Completing the square for a three-term power-law potential in three dimensions

(a) A particle in three dimensions has H = −∇² + V with V = 4r⁴ − r/2 + 1/r (ħ²/2m = 1). E₀ is its lowest energy with angular momentum ℓ = 1. Bound E₀ from below by factorizing H, and from above by a trial state.
(b) As in (a), with V = 4r⁴ − r/2 + 6/r.
(c) As in (a), with V = 4r⁴ − r/2 + 16/r.

Bounds are rounded outwards (lower ones down, upper ones up). Gaps, and the percentages by which bounds miss, come from the rounded numbers as printed.

(a) Writing ψ = rYf(r), with Y a spherical harmonic, makes f a radial function in 5 dimensions, with ∇²f = f″ + 4f′/r and weight r⁴.

For real W(r), integrating ‖f′ + Wf‖² by parts gives H = A†A + U, with A = d/dr + W and U = V + div W − W², where div W = W′ + 4W/r (it is enough to treat f that vanish near r = 0). As A†A ≥ 0, E₀ ≥ inf U, and a number lies under U if the difference can be written with no negative term.

With W = ar, U = 4r⁴ − a²r² − r/2 + 5a + 1/r, and inf U is largest near a = 2.62. For W = 8r/3,
  div W = 40/3 and W² = 64r²/9
  U = 4r⁴ − 64r²/9 − r/2 + 40/3 + 1/r
  r(U − 32/3) = 4r⁵ − 64r³/9 − r²/2 + 8r/3 + 1 = (r − 1)²(4r³ + 8r² + 44r/9 + 7/9) + (1/2)(r − 2/3)² ≥ 0
so E₀ ≥ 32/3 > 10.66.

Upper bound. The mean energy of any trial state is at least E₀. The state f = e^(−a²r²/2) has ⟨rⁿ⁺²⟩/⟨rⁿ⟩ = (n + 5)/(2a²) and ⟨r⟩ = 8/(3√π·a), and kinetic energy 5a²/2. So ⟨H⟩ = 5a²/2 + 35/a⁴ − 4/(3√π·a) + 4a/(3√π), which has a minimum near a = 1.71, and a = 5/3 gives E₀ ≤ 125/18 + 567/125 − 4/(5√π) + 20/(9√π) < 12.29.

So 10.66 ≤ E₀ ≤ 12.29, a gap of 16% of the height above the bottom of the well (10.2). Numerically (uncertified) E₀ ≈ 12.093. On the same scale the lower bound misses it by 14%, and the upper by 1.9%. In the numerical state, ⟨A†A⟩ makes up 11% of E₀ − 32/3 and ⟨U − 32/3⟩ the other 89%.

(b) With W = ar², U = (4 − a²)r⁴ + (6a − 1/2)r + 6/r, and inf U is largest near a = 2.00. For W = 2r²,
  div W = 12r and W² = 4r⁴
  U = 23r/2 + 6/r
  r(U − 83/5) = 23r²/2 − 83r/5 + 6 = (23/2)(r − 83/115)² + 11/1150 ≥ 0
so E₀ ≥ 83/5 = 16.6.

With W = br² + ar, U = (4 − b²)r⁴ − 2abr³ − a²r² + (6b − 1/2)r + 5a + 6/r, and inf U is largest near a = 0.518 and b = 1.88. For W = 11r²/6 + 7r/12,
  div W = 11r + 35/12 and W² = 121r⁴/36 + 77r³/36 + 49r²/144
  U = 23r⁴/36 − 77r³/36 − 49r²/144 + 21r/2 + 35/12 + 6/r
  r(U − 281/16) = 23r⁵/36 − 77r⁴/36 − 49r³/144 + 21r²/2 − 703r/48 + 6 = (r − 1)²[(r − 2)²(23r/36 + 107/72) + 5r²/24 + 11r/16] + (1/72)(r − 2)² ≥ 0
so E₀ ≥ 281/16 > 17.56.

Upper bound. The state f = e^(−a²r²/2) has ⟨rⁿ⁺²⟩/⟨rⁿ⟩ = (n + 5)/(2a²) and ⟨r⟩ = 8/(3√π·a), and kinetic energy 5a²/2. So ⟨H⟩ = 5a²/2 + 35/a⁴ − 4/(3√π·a) + 8a/√π, which has a minimum near a = 1.61, and a = 5/3 gives E₀ ≤ 125/18 + 567/125 − 4/(5√π) + 40/(3√π) < 18.56.

So 17.56 ≤ E₀ ≤ 18.56, a gap of 11% of the height above the bottom of the well (9.28). Numerically (uncertified) E₀ ≈ 17.992. On the same scale the lower bounds 16.60 and 17.56 miss it by 15% and 4.7%, and the upper by 6.1%. In the numerical state, and for the last W, ⟨A†A⟩ makes up 8% of E₀ − 281/16 and ⟨U − 281/16⟩ the other 92%.

(c) With W = ar², U = (4 − a²)r⁴ + (6a − 1/2)r + 16/r, and inf U is largest near a = 1.97. For W = 2r²,
  div W = 12r and W² = 4r⁴
  U = 23r/2 + 16/r
  r(U − 217/8) = 23r²/2 − 217r/8 + 16 = (23/2)(r − 217/184)² + 15/2944 ≥ 0
so E₀ ≥ 217/8 > 27.12.

Upper bound. The state f = e^(−a²r²/2) has ⟨rⁿ⁺²⟩/⟨rⁿ⟩ = (n + 5)/(2a²) and ⟨r⟩ = 8/(3√π·a), and kinetic energy 5a²/2. So ⟨H⟩ = 5a²/2 + 35/a⁴ − 4/(3√π·a) + 64a/(3√π), which has a minimum near a = 1.48, and a = 3/2 gives E₀ ≤ 45/8 + 560/81 − 8/(9√π) + 32/√π < 30.10.

So 27.12 ≤ E₀ ≤ 30.10, a gap of 33% of the height above the bottom of the well (9.07). Numerically (uncertified) E₀ ≈ 28.567. On the same scale the lower bound misses it by 16%, and the upper by 17%. In the numerical state, ⟨A†A⟩ makes up 20% of E₀ − 217/8 and ⟨U − 217/8⟩ the other 80%.